The order of the low levels of two electrons on charges 3/2, 1, 1 and 1 (60° rhombus, R = 2 bohr)

Two electrons move in the continuum around fixed point charges: X(1), X(2), X(3) and X(4) go round a rhombus of side R, whose angle at X(1) is 60°, where R = 2. In atomic units Ĥ = h₁ + h₂ + 1/r₁₂, with h = −∇²/2 − (3/2)/r_X(1) − 1/r_X(2) − 1/r_X(3) − 1/r_X(4). Energies omit the Coulomb energy among the centres, 3·1/2 + 2·(3/2)/2 + (3/2)/3.464 ≈ 3.433. The point group is C2v, with X(1) at (0, 0, 1.54), X(2) at (0, 1.00, −0.19), X(3) at (0, 0, −1.92) and X(4) at (0, −1.00, −0.19). Levels are numbered 1¹A₁, 2¹A₁, … in each sector. How much of their order can be proved?

Bounds are rounded outwards (lower ones down, upper ones up). Gaps come from the printed numbers.

The states of h below −0.51 are counted by the eigenvalues above 1 of its Birman–Schwinger kernel. Expanding that in 1540 Sturmians, with a bound on the rest, shows that eigenvalue number 29 is at most 0.962, so there are only 28: 12×a₁ + 7×b₂ + 6×b₁ + 3×a₂. Gaussian orbitals |i⟩ approximate those, and 4×a₁ + 2×b₂ + b₁ + a₂ more allow for correlation. Bounds on their residuals prove h ≥ Σ eᵢ|i⟩⟨i| − 0.51(1 − P), where P projects on all 36. These are the main ones used below, with their radius about the centre of charge, their mean inverse distance from each kind of centre (which shows where they sit) and their e:

orbital | √⟨r²⟩ | ⟨1/r_X(1)⟩ | ⟨1/r_X(2)⟩ | ⟨1/r_X(3)⟩ | e
1a₁ | 1.49 | 1.07 | 0.73 | 0.43 | −2.6039
2a₁ | 1.80 | 0.92 | 0.64 | 0.67 | −2.1137
1b₂ | 1.77 | 0.49 | 0.86 | 0.45 | −1.7877
3a₁ | 2.24 | 0.53 | 0.58 | 0.95 | −1.5209
1b₁ | 2.2 | 0.48 | 0.51 | 0.40 | −1.4263
4a₁ | 3.1 | 0.43 | 0.41 | 0.32 | −1.1325
2b₂ | 2.8 | 0.47 | 0.44 | 0.38 | −1.0862
2b₁ | 2.9 | 0.42 | 0.38 | 0.40 | −1.0155
6a₁ | 3.8 | 0.40 | 0.33 | 0.33 | −0.9299

Without repulsion a configuration has its bare energy, the sum of its e. A state with an electron outside P is only known to lie above −2.6039 − 0.51 = −3.1139, a ceiling on every bound from these orbitals. Bazley's projection restores part of the repulsion: by Cauchy–Schwarz, 1/r₁₂ is at least the operator that is (Q r₁₂ Q)⁻¹ on a set Q of configurations and 0 elsewhere, so that replacement lowers every level. Here Q holds all 1296 products, and the true Ĥ in the same space gives upper bounds (31 s). Each gap is relative to the level's distance below the one-electron ion at −2.603.

level | leading configuration (uncertified) | its bare energy | lower | upper | gap
1¹A₁ | (1a₁)² 91% | −2.6039 − 2.6039 = −5.2078 | −4.582 | −4.556 | 1.3%
1³A₁ | 1a₁ 2a₁ 98% | −2.6039 − 2.1137 = −4.7176 | −4.299 | −4.290 | 0.53%
2¹A₁ | 1a₁ 2a₁ 81% | −2.6039 − 2.1137 = −4.7176 | −4.053 | −4.013 | 2.8%
1³B₂ | 1a₁ 1b₂ 98% | −2.6039 − 1.7877 = −4.3916 | −3.946 | −3.935 | 0.83%
1¹B₂ | 1a₁ 1b₂ 89% | −2.6039 − 1.7877 = −4.3916 | −3.831 | −3.802 | 2.4%
3¹A₁ | (2a₁)² 58% | −2.1137 − 2.1137 = −4.2274 | −3.765 | −3.742 | 2.0%
2³A₁ | 1a₁ 3a₁ 96% | −2.6039 − 1.5209 = −4.1248 | −3.724 | −3.705 | 1.7%
1³B₁ | 1a₁ 1b₁ 96% | −2.6039 − 1.4263 = −4.0302 | −3.619 | −3.603 | 1.6%
1¹B₁ | 1a₁ 1b₁ 89% | −2.6039 − 1.4263 = −4.0302 | −3.563 | −3.533 | 3.2%
4¹A₁ | 1a₁ 3a₁ 49% | −2.6039 − 1.5209 = −4.1248 | −3.554 | −3.491 | 7.1%
2³B₂ | 2a₁ 1b₂ 96% | −2.1137 − 1.7877 = −3.9014 | −3.469 | −3.457 | 1.4%
2¹B₂ | 2a₁ 1b₂ 67% | −2.1137 − 1.7877 = −3.9014 | −3.427 | −3.410 | 2.1%
3³A₁ | 1a₁ 4a₁ 94% | −2.6039 − 1.1325 = −3.7364 | −3.398 | −3.389 | 1.1%
5¹A₁ | 1a₁ 4a₁ 82% | −2.6039 − 1.1325 = −3.7364 | −3.368 | −3.348 | 2.7%
3³B₂ | 1a₁ 2b₂ 90% | −2.6039 − 1.0862 = −3.6901 | −3.319 | −3.307 | 1.7%
2¹B₁ | 1a₁ 2b₁ 76% | −2.6039 − 1.0155 = −3.6194 | −3.283 | −3.269 | 2.1%
2³B₁ | 1a₁ 2b₁ 88% | −2.6039 − 1.0155 = −3.6194 | −3.282 | −3.269 | 2.0%
3¹B₂ | 1a₁ 2b₂ 58% | −2.6039 − 1.0862 = −3.6901 | −3.268 | −3.243 | 3.9%
4³A₁ | 2a₁ 3a₁ 88% | −2.1137 − 1.5209 = −3.6346 | −3.259 | −3.241 | 2.8%
5³A₁ | 1a₁ 6a₁ 81% | −2.6039 − 0.9299 = −3.5338 | −3.244 | −3.236 | 1.3%

The same calculation puts every other level at −3.231 or above, so exactly 10·1 + 10·3 = 40 states lie lower, counting each level's spin and spatial degeneracy. The proved order is 1¹A₁ < 1³A₁ < 2¹A₁ < 1³B₂ < 1¹B₂ < 3¹A₁ < 2³A₁ < 1³B₁ < {1¹B₁, 4¹A₁} < 2³B₂ < 2¹B₂ < 3³A₁ < 5¹A₁ < 3³B₂ < {2¹B₁, 2³B₁} < {3¹B₂, 4³A₁, 5³A₁}, with overlapping enclosures in braces. Repulsion puts 2³B₁ below 3¹B₂, although 1a₁ 2b₁ starts 0.0707 above 1a₁ 2b₂.

Separate Temple–Lehmann bounds with correlated Gaussians narrow 1¹A₁ to [−4.5597102, −4.5596404], 1³A₁ to [−4.2911180, −4.2910682] and 1³B₂ to [−3.936843, −3.936739].

Where one configuration makes up at least half of both a triplet and a singlet of the same symmetry, the best of these enclosures test Hund's rule. The means are those of the pure configuration in each spin:

configuration | levels | ⟨r₁₂⟩ | ⟨1/r₁₂⟩ | singlet − triplet | lower level
1a₁ 2a₁ | 1³A₁, 2¹A₁ | 2.56, 1.71 | 0.444, 0.813 | [0.2380682, 0.2781180] | triplet
1a₁ 1b₂ | 1³B₂, 1¹B₂ | 2.41, 1.92 | 0.473, 0.682 | [0.105739, 0.134843] | triplet
1a₁ 1b₁ | 1³B₁, 1¹B₁ | 2.57, 2.27 | 0.449, 0.562 | [0.040, 0.086] | triplet
2a₁ 1b₂ | 2³B₂, 2¹B₂ | 2.46, 2.25 | 0.462, 0.579 | [0.030, 0.059] | triplet
1a₁ 4a₁ | 3³A₁, 5¹A₁ | 3.12, 3.05 | 0.371, 0.439 | [0.021, 0.050] | triplet
1a₁ 2b₂ | 3³B₂, 3¹B₂ | 2.87, 2.80 | 0.412, 0.469 | [0.039, 0.076] | triplet
1a₁ 2b₁ | 2³B₁, 2¹B₁ | 3.09, 3.05 | 0.382, 0.418 | [−0.014, 0.013] | undecided